A sum of squares for six Majorana fermions with seven couplings

The γᵢ are Hermitian, with γᵢγⱼ + γⱼγᵢ = 2δᵢⱼ, and act on 8 states, of both fermion parities. A string is a Hermitian product such as iγ₁γ₂, and squares to 1. Enclose the lowest eigenvalue E₀ of
  (a) H = iγ₁γ₅ − iγ₅γ₆ + γ₁γ₂γ₃γ₅ − 2γ₁γ₃γ₄γ₅ + γ₁γ₃γ₄γ₆ − 2γ₁γ₄γ₅γ₆ + γ₃γ₄γ₅γ₆
  (b) H = −2iγ₁γ₅ − 2iγ₅γ₆ + γ₁γ₂γ₃γ₅ − 2γ₁γ₃γ₄γ₅ + γ₁γ₃γ₄γ₆ + 2γ₁γ₄γ₅γ₆ + γ₃γ₄γ₅γ₆

Bounds are rounded outwards (lower ones down, upper ones up). Unless stated otherwise, percentages come from the rounded numbers as printed.

(a) Giving each term its own lowest eigenvalue, E₀ ≥ −9. The aim is to write the energy as a constant plus squares A†A, whose means cannot be negative. Take
  A₁ = 12iγ₁γ₅ + 3γ₁γ₄γ₅γ₆ + 5γ₁γ₆ − γ₅γ₆ − 5iγ₂γ₃ + 6iγ₃γ₄
    A₁†A₁ = 240 + 72iγ₄γ₆ − 120iγ₅γ₆ − 24iγ₁γ₆ + 120γ₁γ₂γ₃γ₅ − 144γ₁γ₃γ₄γ₅ − 30iγ₁γ₂γ₃γ₄γ₅γ₆
  A₂ = 2γ₁ − 6γ₄ + 3iγ₆ + 3γ₁γ₃γ₄ + 3γ₁γ₃γ₅ − 3γ₃γ₄γ₅ − 10γ₁γ₅γ₆
    A₂†A₂ = 176 + 12iγ₁γ₆ − 48γ₁γ₃γ₄γ₅ − 36iγ₄γ₆ − 120γ₁γ₄γ₅γ₆ + 60γ₁γ₃γ₄γ₆ + 60γ₃γ₄γ₅γ₆ + 60iγ₁γ₅
Let W = A₁†A₁ + 2A₂†A₂, and compare it with the energy term by term:
operator | coefficient in W | in 120H
iγ₁γ₅ | 2·60 = 120 | 120
iγ₅γ₆ | −120 | −120
γ₁γ₂γ₃γ₅ | 120 | 120
γ₁γ₃γ₄γ₅ | −144 + 2·(−48) = −240 | −240
γ₁γ₃γ₄γ₆ | 2·60 = 120 | 120
γ₁γ₄γ₅γ₆ | 2·(−120) = −240 | −240
γ₃γ₄γ₅γ₆ | 2·60 = 120 | 120
iγ₄γ₆ | 72 + 2·(−36) = 0 | 0
iγ₁γ₆ | −24 + 2·12 = 0 | 0
iγ₁γ₂γ₃γ₄γ₅γ₆ | −30 | 0
1 | 240 + 2·176 = 592 | 0
So 120H = W − 592 + 30iγ₁γ₂γ₃γ₄γ₅γ₆. As ⟨W⟩ ≥ 0 and no string's mean exceeds 1 in size, E₀ ≥ (−592 − 30)/120 = −311/60 ≥ −5.1834.

For an upper bound, start from the state with iγ₂γ₃ = iγ₁γ₅ = iγ₄γ₆ = −1. With c = cos θ and s = sin θ, U = exp(iθG/2) has U†PU = cP + i·sPG if P anticommutes with G. Apply U in turn for
  G = iγ₃γ₆, c₁ = 4/5, s₁ = −3/5
  G = iγ₁γ₆, c₂ = 15/17, s₂ = 8/17
  G = iγ₃γ₅, c₃ = 24/25, s₃ = −7/25
Only products of the fixed strings have nonzero means in the starting state, so ⟨iγ₁γ₅⟩ = −c₂c₃ = −72/85, ⟨iγ₅γ₆⟩ = s₂c₃ = 192/425, ⟨γ₁γ₂γ₃γ₅⟩ = −c₁c₂ = −12/17, ⟨γ₁γ₃γ₄γ₅⟩ = −s₁c₂ = 9/17, ⟨γ₁γ₃γ₄γ₆⟩ = c₁s₃ = −28/125, ⟨γ₁γ₄γ₅γ₆⟩ = c₁c₃ = 96/125, ⟨γ₃γ₄γ₅γ₆⟩ = s₁s₂ = −24/85. This gives ⟨H⟩ = −72/85 − 192/425 − 12/17 − 2·(9/17) − 28/125 − 2·(96/125) − 24/85 = −434/85 ≤ −5.1058.

Hence −5.1834 ≤ E₀ ≤ −5.1058, a gap of 1.5% of the trial energy's depth below the spectrum's mean (at 0). Numerically (uncertified) E₀ ≈ −5.1329, so the lower bound has 65% of the slack. Of the unrounded lower bound's slack in the ground state, in shares rounded to add up, the squares in turn hold 23%, 77%, and the leftover terms 0%.

(b) Term by term, E₀ ≥ −11. Take
  A₁ = γ₁γ₂γ₃γ₅ − 4γ₁γ₄γ₅γ₆ − γ₁γ₃ − γ₃γ₅ − γ₃γ₆ − 2iγ₁γ₄ + 2iγ₄γ₆
    A₁†A₁ = 28 − 8γ₂γ₃γ₄γ₆ + 2γ₁γ₂γ₅γ₆ − 4iγ₁γ₂γ₃γ₄γ₅γ₆ + 8γ₃γ₄γ₅γ₆ + 8γ₁γ₃γ₄γ₆ − 8γ₁γ₃γ₄γ₅ − 16iγ₅γ₆ − 16iγ₁γ₅
  A₂ = 8 + 3γ₁γ₂γ₃γ₅ − 5γ₁γ₃γ₄γ₅ + 8γ₁γ₄γ₅γ₆ + 2γ₂γ₃γ₄γ₆
    A₂² = 166 + 80γ₁γ₂γ₃γ₅ − 80γ₁γ₃γ₄γ₅ + 140γ₁γ₄γ₅γ₆ + 80γ₂γ₃γ₄γ₆ − 20γ₁γ₂γ₅γ₆
Let W = 10A₁†A₁ + A₂²:
operator | in W | in 80H
iγ₁γ₅ | 10·(−16) = −160 | −160
iγ₅γ₆ | 10·(−16) = −160 | −160
γ₁γ₂γ₃γ₅ | 80 | 80
γ₁γ₃γ₄γ₅ | 10·(−8) − 80 = −160 | −160
γ₁γ₃γ₄γ₆ | 10·8 = 80 | 80
γ₁γ₄γ₅γ₆ | 140 | 160
γ₃γ₄γ₅γ₆ | 10·8 = 80 | 80
γ₂γ₃γ₄γ₆ | 10·(−8) + 80 = 0 | 0
γ₁γ₂γ₅γ₆ | 10·2 − 20 = 0 | 0
iγ₁γ₂γ₃γ₄γ₅γ₆ | 10·(−4) = −40 | 0
1 | 10·28 + 166 = 446 | 0
So 80H = W − 446 + 20γ₁γ₄γ₅γ₆ + 40iγ₁γ₂γ₃γ₄γ₅γ₆. Thus E₀ ≥ (−446 − 20 − 40)/80 = −6.325.

For an upper bound, start from the state with iγ₂γ₃ = iγ₁γ₅ = 1, iγ₄γ₆ = −1. Apply U in turn for
  G = iγ₁γ₆, c₁ = 4/5, s₁ = −3/5
  G = iγ₃γ₆, c₂ = 15/17, s₂ = 8/17
  G = iγ₃γ₅, c₃ = 40/41, s₃ = 9/41
Then ⟨iγ₁γ₅⟩ = c₁c₃ = 32/41, ⟨iγ₅γ₆⟩ = −s₁c₂c₃ = 360/697, ⟨γ₁γ₂γ₃γ₅⟩ = −c₁c₂ = −12/17, ⟨γ₁γ₃γ₄γ₅⟩ = s₂ = 8/17, ⟨γ₁γ₃γ₄γ₆⟩ = −c₂s₃ = −135/697, ⟨γ₁γ₄γ₅γ₆⟩ = −c₂c₃ = −600/697, ⟨γ₃γ₄γ₅γ₆⟩ = 0. This gives ⟨H⟩ = −2·(32/41) − 2·(360/697) − 12/17 − 2·(8/17) − 135/697 + 2·(−600/697) = −4291/697 ≤ −6.1563.

Hence −6.325 ≤ E₀ ≤ −6.1563, a gap of 2.7% of the trial energy's depth below the spectrum's mean (at 0). Numerically E₀ ≈ −6.2099, so the lower bound has 68% of the slack. The squares hold 13%, 61%, and the leftover terms 26%.